Cluster expansion of a lattice gas on the Shastry–Sutherland lattice: how to share the energy among clusters

The infinite Shastry–Sutherland lattice has sites (1,−2), (−2,−1), (2,1), (−1,2), repeated with periods (6,0) and (0,6), with metric R² = x² + y². Each site has an occupation n = 0 or 1, and H = Σ V nᵢnⱼ + Σ W nᵢnⱼnₖ − Σ μ nᵢ, counting each pair once, with couplings labelled by symmetry class. W₁ acts on every image of the triangle (2,1), (−1,2), (1,4) (1 per site). W₂ acts on every image of the right triangle (1,−2), (2,1), (−1,2) (2 per site).

class | R² | example | pairs per site
1 | 8 | (4,−1) to (2,1) | 1/2
2 | 10 | (2,1) to (−1,2) | 2
3 | 20 | (−2,−1) to (2,1) | 1

Bound the ground-state energy per site, E₀, for (V₁, V₂, V₃, W₁, W₂, μ) = (6, −2, 3, 3, 1, 12), (12, 9, 1, 2, 1, 46) and (6, 2, 1, 1, −1, 2).

With spatial averages θ = ⟨n⟩, P = ⟨nᵢnⱼ⟩ and T = ⟨nᵢnⱼnₖ⟩, the energy per site is E = (1/2)V₁P₁ + 2V₂P₂ + V₃P₃ + W₁T₁ + 2W₂T₂ − μθ. If a cluster's energy ε averages to E over its symmetry images, then E₀ ≥ min ε. Equal shares divide each coefficient by the number of such terms in the cluster. Optimized shares, from a linear program, move weight between terms that are congruent under the lattice's symmetries. Consistent marginals also allow differences of congruent products that are not in H, which average to zero too. Every bound is checked exactly on all states. The clusters need not be nested, and a site's letter also stands for its value.

sites | cluster | terms in θ, P₁, P₂, P₃, T₁, T₂ | states up to symmetry
5 | a (1,−2), b (2,1), c (−1,2), d (5,2), e (1,4) | 5, 1, 4, 2, 1, 2 | 20
8 | a (5,−4), b (1,−2), c (7,−2), d (4,−1), e (2,1), f (−1,2), g (5,2), k (1,4) | 8, 3, 8, 4, 4, 4 | 84
9 | a (1,−2), b (−2,−1), c (4,−1), d (2,1), e (−1,2), f (5,2), g (1,4), k (−2,5), l (4,5) | 9, 2, 12, 4, 4, 8 | 288
12 | a (2,−5), b (5,−4), c (1,−2), d (7,−2), e (−2,−1), f (4,−1), g (2,1), k (8,1), l (−1,2), m (5,2), o (1,4), p (4,5) | 12, 3, 16, 8, 4, 16 | 1104

The 5-site cluster can be checked by hand. The table below lists its states up to symmetry, with their sums of the terms in θ, P₁, P₂, P₃, T₁, T₂, and their energies.
For (6, −2, 3, 3, 1, 12), equal shares for (θ, P₁, P₂, P₃, T₁, T₂) are (−12/5, 3, −1, 3/2, 3, 1), which gives ε₁ ≥ −101/10. Adding −(21/10)(c + e) + (7/30)(a + d) + (56/15)b − (2/3)(bc + be) + (2/3)(ab + bd), which averages to 0, gives ε₁′ ≥ −22/3.
For (12, 9, 1, 2, 1, 46), equal shares are (−46/5, 6, 9/2, 1/2, 2, 1), which gives ε₂ ≥ −149/5. Adding (27/10)(c + e) + (31/30)(a + d) − (112/15)b − (13/6)(bc + be) + (13/6)(ab + bd), which averages to 0, gives ε₂′ ≥ −67/3.
For (6, 2, 1, 1, −1, 2), equal shares are (−2/5, 3, 1, 1/2, 1, −1), which gives ε₃ ≥ −4/5. Adding (1/15)(c + e) + (1/15)(a + d) − (4/15)b, which averages to 0, gives ε₃′ ≥ −2/3.

abcde | sums of its terms | 10ε₁ | 6ε₁′ | 10ε₂ | 6ε₂′ | 10ε₃ | 6ε₃′
00000 | 0, 0, 0, 0, 0, 0 | 0 | 0 | 0 | 0 | 0 | 0
00001 | 1, 0, 0, 0, 0, 0 | −24 | −27 | −92 | −39 | −4 | −2
00010 | 1, 0, 0, 0, 0, 0 | −24 | −13 | −92 | −49 | −4 | −2
00011 | 2, 0, 0, 1, 0, 0 | −33 | −31 | −179 | −85 | −3 | −1
00101 | 2, 1, 0, 0, 0, 0 | −18 | −36 | −124 | −42 | 22 | 14
00110 | 2, 0, 0, 0, 0, 0 | −48 | −40 | −184 | −88 | −8 | −4
00111 | 3, 1, 0, 1, 0, 0 | −27 | −40 | −211 | −88 | 23 | 15
01000 | 1, 0, 0, 0, 0, 0 | −24 | 8 | −92 | −100 | −4 | −4
01001 | 2, 0, 1, 0, 0, 0 | −58 | −29 | −139 | −125 | 2 | 0
01010 | 2, 0, 1, 0, 0, 0 | −58 | −7 | −139 | −109 | 2 | 0
01011 | 3, 0, 2, 1, 0, 1 | −67 | −29 | −171 | −125 | 3 | 1
01101 | 3, 1, 2, 0, 1, 0 | −32 | −30 | −106 | −102 | 48 | 28
01110 | 3, 0, 2, 0, 0, 0 | −92 | −44 | −186 | −134 | 8 | 4
01111 | 4, 1, 3, 1, 1, 1 | −41 | −30 | −138 | −102 | 49 | 29
10010 | 2, 0, 0, 0, 0, 0 | −48 | −26 | −184 | −98 | −8 | −4
10011 | 3, 0, 0, 1, 0, 0 | −57 | −44 | −271 | −134 | −7 | −3
10111 | 4, 1, 0, 2, 0, 0 | −36 | −44 | −298 | −134 | 24 | 16
11010 | 3, 0, 2, 0, 0, 0 | −92 | −22 | −186 | −118 | 8 | 4
11011 | 4, 0, 3, 1, 0, 1 | −101 | −44 | −218 | −134 | 9 | 5
11111 | 5, 1, 4, 2, 1, 2 | −50 | −30 | −170 | −102 | 50 | 30

For (6, −2, 3, 3, 1, 12), take particles only where x ≡ 1 mod 3 (4-site cell). Its moments (θ, P₁, P₂, P₃, T₁, T₂) are (1/2, 0, 1/4, 0, 0, 0), so E₀ ≤ −7. The table gives a lowest state of each cluster under equal shares, and its lower bounds. Gaps, in brackets, are relative to the ordering energy (a uniformly random configuration’s energy minus this one’s), −39/8 + 7 = 17/8. Consistent marginals gain nothing over optimized shares on these clusters.

sites | lowest state | equal | optimized
5 | 11011 | −101/10 (146%) | −22/3 (16%)
8 | 01111001 | −31/4 (35%) | −7
9 | 111001111 | −31/3 (157%) | −7
12 | 101110110111 | −9 (94%) | −7

So E₀ = −7. On 5 sites equal shares pick 11011, which, averaged over the cluster's symmetries, gives ⟨b⟩ = 1 but ⟨c⟩ = 1/2, although these are congruent.

For (12, 9, 1, 2, 1, 46), take vacancies only where y ≡ 1, 5 mod 9 (12-site cell). Its moments are (2/3, 1/3, 1/3, 1/2, 0, 1/6), so E₀ ≤ −131/6. Gaps, in brackets, are relative to the ordering energy, −65/4 + 131/6 = 67/12. Consistent marginals gain nothing over optimized shares on these clusters.

sites | lowest state | equal | optimized
5 | 10111 | −149/5 (143%) | −67/3 (9.0%)
8 | 11100111 | −59/2 (137%) | −131/6
9 | 111001111 | −473/18 (80%) | −131/6
12 | 111110011111 | −73/3 (45%) | −131/6

So E₀ = −131/6.

For (6, 2, 1, 1, −1, 2), take particles only where x − y ≡ 2 mod 3 (4-site cell). Its moments are (1/4, 0, 0, 0, 0, 0), so E₀ ≤ −1/2. Gaps, in brackets, are relative to the ordering energy, 7/8 + 1/2 = 11/8. Consistent marginals gain nothing over optimized shares on these clusters.

sites | lowest state | equal | optimized
5 | 00110 | −4/5 (22%) | −2/3 (12%)
8 | 01100001 | −3/4 (18%) | −4/7 (5.2%)
9 | 011000011 | −8/9 (28%) | −1/2
12 | 010000011001 | −2/3 (12%) | −1/2

So E₀ = −1/2.

The linear programs for the two largest clusters took 0.1 s on 9 sites and 0.5 s on 12 sites.